Sturmian bounds for H₆⁵⁺ as a square bipyramid

Nuclei 1–4 (charge 1) are at height z = 0, 2.8 from the z axis, at azimuths 0°, 90°, 180° and 270°; nucleus 5 (charge 1) is at (0,0,2.4); nucleus 6 (charge 1) is at (0,0,−2.4). They are held fixed. An electron in ℝ³, at distances r₁, …, r₆ from them, has H = −½Δ − 1/r₁ − … − 1/r₆ in atomic units. We enclose its ground energy E.

Bounds are rounded outwards (lower ones down, upper ones up), and the ratios Mv/v up for E's lower bound and down for its upper one. Gaps and percentages of −E come from the printed bounds.

The point group D₄h makes the sites within {1–4} and {5,6} equivalent. The table gives the distances Rᵢⱼ, the potential of the other charges Zⱼ, and ⟨H⟩ (rounded up) in each nucleus's own 1s orbital. Distances, overlaps and matrices are shown rounded, but used unrounded.
site | to 1 | to 2 | to 3 | to 4 | to 5 | to 6 | Σ Zⱼ/Rᵢⱼ | 1s energy
1 | 0 | 3.96 | 5.6 | 3.96 | 3.69 | 3.69 | 1.23 | −1.72
5 | 3.69 | 3.69 | 3.69 | 3.69 | 0 | 4.8 | 1.29 | −1.78
Site 5 gives E ≤ −1.78, and merging all 6 units of charge gives E ≥ −18.

In the inner product of −½Δ + k²/2, k/rᵢ = Σₙ Pᵢₙ/n, where Pᵢₙ projects on the n² Sturmians of shell n about site i (hydrogen orbitals, all with exponent k). So H ≥ −k²/2 exactly when K = Σ ZᵢPᵢₙ/n is at most k (Birman–Schwinger). Past shell N, replacing 1/n by 1/(N+1) raises K and gives a lower bound on E, while replacing it by 0 gives an upper bound. As Σₙ Pᵢₙ = 1, either leaves a finite matrix.

For N = 1, K ≤ 3 + ½Σ ZᵢPᵢ₁, and that sum's nonzero eigenvalues are those of Mᵢⱼ = S(Rᵢⱼ)Zⱼ, with the overlap S(R) = (1+kR)e^(−kR). For a positive v, the top one lies between the least and greatest (Mv)ᵢ/vᵢ (Collatz–Wielandt). At k = 3.55, S(3.69) = 2.9×10⁻⁵ and the rest are under 0.0005. With v = 1 the greatest ratio is 1.001. So K ≤ 3 + 1.001/2 ≤ 3.55, and E ≥ −6.30125.
For the upper bound, K ≥ Σ ZᵢPᵢ₁. At k = 1.2, S(3.69) = 0.065, S(3.96) = 0.050, S(4.8) = 0.021 and S(5.6) = 0.0093. Here are M, with its columns summed over equivalent sites, and a v:
M | 1–4 | 5,6 | v | Mv/v
1 | 1.109 | 0.130 | 1 | 1.238
5 | 0.260 | 1.021 | 1 | 1.281
So K reaches 1.238 ≥ 1.2, and E ≤ −0.72.

For N = 2, K ≤ 2 + Σ Zᵢ(2Pᵢ₁/3 + Pᵢ₂/6). The ground state is positive, hence symmetric, which leaves 6 functions: the 1s, the 2s and the 2p that points away from the centroid, each summed over equivalent sites and divided by the root of their number. With w = kR, overlaps along a bond are e^(−w) times −2w²/3 (1s, 2s), 1+w−2w²/3+w³/3 (2s, 2s), 2w(1+w)/3 (1s, facing 2p), w(1+w−w²)/3 (2s, facing 2p), 1+w−w³/3 (parallel 2pσ) and 1+w+w²/3 (2pπ). At k = 2.7, let G be the Gram matrix, and d be 2.7 − 2 divided by 2Zᵢ/3 or Zᵢ/6. Then G ≤ diag(d) proves K ≤ k.
G | 1s on 1–4 | 2s on 1–4 | 2p on 1–4 | 1s on 5,6 | 2s on 5,6 | 2p on 5,6 | d
1s on 1–4 | 1.001 | −0.004 | −0.003 | 0.001 | −0.009 | −0.006 | 1.05
2s on 1–4 | −0.004 | 1.016 | 0.012 | −0.009 | 0.037 | 0.026 | 4.2
2p on 1–4 | −0.003 | 0.012 | 1.010 | −0.007 | 0.030 | 0.024 | 4.2
1s on 5,6 | 0.001 | −0.009 | −0.007 | 1.000 | −0.0003 | −0.0003 | 1.05
2s on 5,6 | −0.009 | 0.037 | 0.030 | −0.0003 | 1.001 | 0.002 | 4.2
2p on 5,6 | −0.006 | 0.026 | 0.024 | −0.0003 | 0.002 | 1.002 | 4.2
diag(d) − G has the positive pivots 0.0495, 3.18, 3.19, 0.0499, 3.20 and 3.20, so E ≥ −3.645.

More shells, with k tuned, give these bounds in interval arithmetic. Only functions invariant under D₄h are needed, as the ground state is positive.
N | functions | tail 6/(N+1) | lower | upper | gap/(−E) | time
1 | 2 | 3 | −6.13 | −0.75 | 268% | 30 ms
2 | 6 | 2 | −3.56 | −1.05 | 125% | 30 ms
3 | 13 | 3/2 | −2.56 | −1.44 | 56% | 30 ms
4 | 23 | 6/5 | −2.17 | −1.76 | 20% | 30 ms
6 | 58 | 6/7 | −2.036 | −1.975 | 3.0% | 30 ms
8 | 116 | 2/3 | −2.018 | −1.991 | 1.3% | 50 ms
12 | 327 | 6/13 | −2.0107 | −2.0036 | 0.35% | 0.2 s
16 | 704 | 6/17 | −2.0091 | −2.0056 | 0.17% | 0.8 s
20 | 1295 | 2/7 | −2.0085 | −2.0066 | 0.095% | 2.8 s
From N = 12 to 20 the gap falls like N^−2.6. The upper bound passes site 5's −1.78 by N = 6. An uncertified Ritz calculation in 294 Gaussians gives −2.0077.

A cut only misprices the weight beyond it. Here, uncertified, are the N = 20 trial state's weights ⟨Pᵢₙ⟩ in percent, the Gaussians' ⟨1/rᵢ⟩ = −∂E/∂Zᵢ, and the same derivative of the N = 2 lower bound.
site | n=1 | 2 | 3 | 4 | 5 | 6 | n>6 | ⟨1/rᵢ⟩ | at N=2
1 | 6.2 | 10.1 | 20.0 | 28.9 | 21.5 | 6.3 | 7.0 | 0.363 | 1.14
5 | 12.1 | 15.0 | 21.9 | 25.0 | 15.5 | 4.1 | 6.4 | 0.438 | 1.25
So ⟨−½Δ⟩ ≈ −2.008 + 4×0.363 + 2×0.438 ≈ 0.32. Cutting only some sites from 16 shells to 2 drops the lower bound from −2.010 to −2.952 for {1–4} (47% of −E) and −2.222 for {5,6} (11%).

Changing the charge of {1–4}, at N = 16:
charge | E
0.25 | [−1.0306, −1.0270]
0.5 | [−1.3373, −1.3340]
0.75 | [−1.6612, −1.6583]
1 | [−2.0091, −2.0056]
1.25 | [−2.3945, −2.3867]
1.5 | [−2.842, −2.818]
E is concave in it, with slope −4⟨1/r₁⟩. So the chords from 1 to 0.75 and 1.25 prove 0.34 ≤ ⟨1/r₁⟩ ≤ 0.389.